The best shape of cluster for the t–J model on the diamond lattice at n = 2/3

Spin-½ electrons move on an infinite three-dimensional lattice with sites A and B in each cell, and the operators c are projected so that no site is doubly occupied. Each cell's bonds, with the far end's cell offset in brackets, are A–B, B–A(1,0,0), B–A(0,1,0), B–A(0,0,1). Each site has four bonds.

  H = Σ_bonds [−t T_ij + J(S_i·S_j − (1/4) n_i n_j)],

with T_ij = Σ_σ (c†_iσ c_jσ + h.c.), n_i = n_i↑ + n_i↓ and S_i the spin at i. Here t = 1 and J = 1. There are n = 2/3 electrons per site, or 4/3 per cell, and e is the ground-state energy per site.

Which of these clusters of five sites gives the highest lower bound on e? Sites are named by position, so B100 is site B of cell (1,0,0).
  (a) A010 B010 A011 B100 A110
  (b) A001 B001 A010 B010 A011
  (c) A000 B000 A001 A010 A100

Bounds are rounded outwards (lower ones down, upper ones up). Gaps come from the printed numbers.

Averaging a ground state over the lattice's symmetries keeps its energy and gives equivalent terms equal means. All sites are equivalent. So if a cluster operator h has the same total coefficient, for each type of term, as one cell of H − μ Σ n_i, then 2e − (4/3)μ = ⟨h⟩, which is at least the lowest level λ of h over all sectors of particle number and Sᶻ. Each bound has its own best μ, and a cluster's means refer to a mixture of the lowest states of h with the right density. A cell has four bonds, so with the sites numbered as listed, equal weights are:
cluster | bonds | shape | weight of a bond | of a site
(a) | 12 23 25 45 | tree | 1 | 2/5
(b) | 12 25 34 45 | path | 1 | 2/5
(c) | 12 23 24 25 | star | 1 | 2/5

Upper bounds come from trial states. Uncorrelated sites, filled at random, have energy −2/9. A Fermi sea with one fixed spin direction on each site in a doubled cell (a net spin of 0.10 per site, densities that differ by up to 0.58 on equivalent sites) gives e ≤ −0.8265. Separate rods holding 3/4 of the bonds, in matrix-product states of bond dimension 120, give e ≤ −1.0168. A gap is the distance from a lower bound to −1.0168, relative to the energy −2/9 + 1.0168 ≈ 0.7946 gained over the uncorrelated sites.

Each bound is at its best μ. N lists the particle numbers in one optimal mixture, with uncertified probabilities.
cluster | equal weights | optimized weights | gap | N | seconds
(a) | −1.6805 | −1.6129 | 75% | 3 (0.67), 4 (0.33) | 0.1
(b) | −1.7532 | −1.7235 | 89% | 3 (0.67), 4 (0.33) | <0.1
(c) | −1.4621 | −1.4614 | 56% | 2 (0.33), 4 (0.67) | <0.1

Cluster (c) is best either way. Reweighting helps (a) most, by 0.0676.

The weights of (b), at μ = −0.14, round to
  h = −1.43(T_12 + T_34)/2 − 2.57(T_25 + T_45)/2 + 1.3(S_1·S_2 + S_3·S_4)/2 + 2.7(S_2·S_5 + S_4·S_5)/2 − 0.61(n_1 n_2 + n_3 n_4)/2 − 0.39(n_2 n_5 + n_4 n_5)/2 + 0.2(n_1 + n_3)/2 + 0.14(n_2 + n_4)/2 − 0.06 n_5.
With 0, 1, 2, … electrons the lowest levels are about 0.00, −1.94, −3.00, −3.260, −3.260, −2.59. The proved minimum gives e ≥ [−3.2605 − 0.14 × 4/3]/2 ≥ −1.7236. A separate certificate, not shown, has less rounded coefficients, and its own minimum over all particle numbers gives −1.7235.

The weights of (a), at μ = 0.15, round to
  h = −2.22(T_12 + T_23)/2 − 1.3 T_25 − 0.48 T_45 + 1.72(S_1·S_2 + S_2·S_3)/2 + 1.68 S_2·S_5 + 0.6 S_4·S_5 − 1.04(n_1 n_2 + n_2 n_3)/2 + 0.37 n_2 n_5 − 0.33 n_4 n_5 − 0.09(n_1 + n_3)/2 − 0.31 n_2 + 0.3 n_4 − 0.2 n_5.
The levels are about 0.00, −2.27, −3.35, −3.430, −3.427, −3.04. The proved minimum gives e ≥ [−3.4303 + 0.15 × 4/3]/2 ≥ −1.6152. A separate certificate with less rounded coefficients gives −1.6129.

For (c), at μ = 0.21, h is the sum over rows of the coefficient times the average of the operators.
operators | equal share | mean at equal shares (uncertified) | optimized coefficient, rounded
n_i, total −0.42:
  n_1, n_3, n_4, n_5 | 4/5 | 0.67 | −0.2
  n_2 | 1/5 | 0.65 | −0.22
The terms that leave no choice add −4(T_12 + T_23 + T_24 + T_25)/4 + 4(S_1·S_2 + S_2·S_3 + S_2·S_4 + S_2·S_5)/4 − (n_1 n_2 + n_2 n_3 + n_2 n_4 + n_2 n_5)/4.
The levels are about 0.00, −2.14, −3.203, −3.188, −3.202, −2.92. The proved minimum gives e ≥ [−3.2034 + 0.21 × 4/3]/2 = −1.4617. A separate certificate with less rounded coefficients gives −1.4614.

The gap 0.4446 of (c) splits among the terms of H by the difference of their uncertified means:
term | coefficient per site | mean in the bound | in the best trial state | part of the gap
T_ij | −2 | 0.50632 | 0.31139 | 0.390
S_i·S_j | 2 | −0.12500 | −0.09275 | 0.065
n_i n_j | −0.5 | 0.39739 | 0.41717 | −0.010

Two shapes can share H, each adding its own λ. Pairing (c) with (a) or (b) gains nothing at this precision.

Result: −1.4614 ≤ e ≤ −1.0168, a gap of 56%. The lower bound comes from the separate certificate for cluster (c). The best mean-field energy found, −0.8265, is too high by 0.1903 to 0.6349.

With J set to zero, the optimized bounds become (a) −1.1197, (b) −1.1548 and (c) −1.0172, so the lead is unchanged.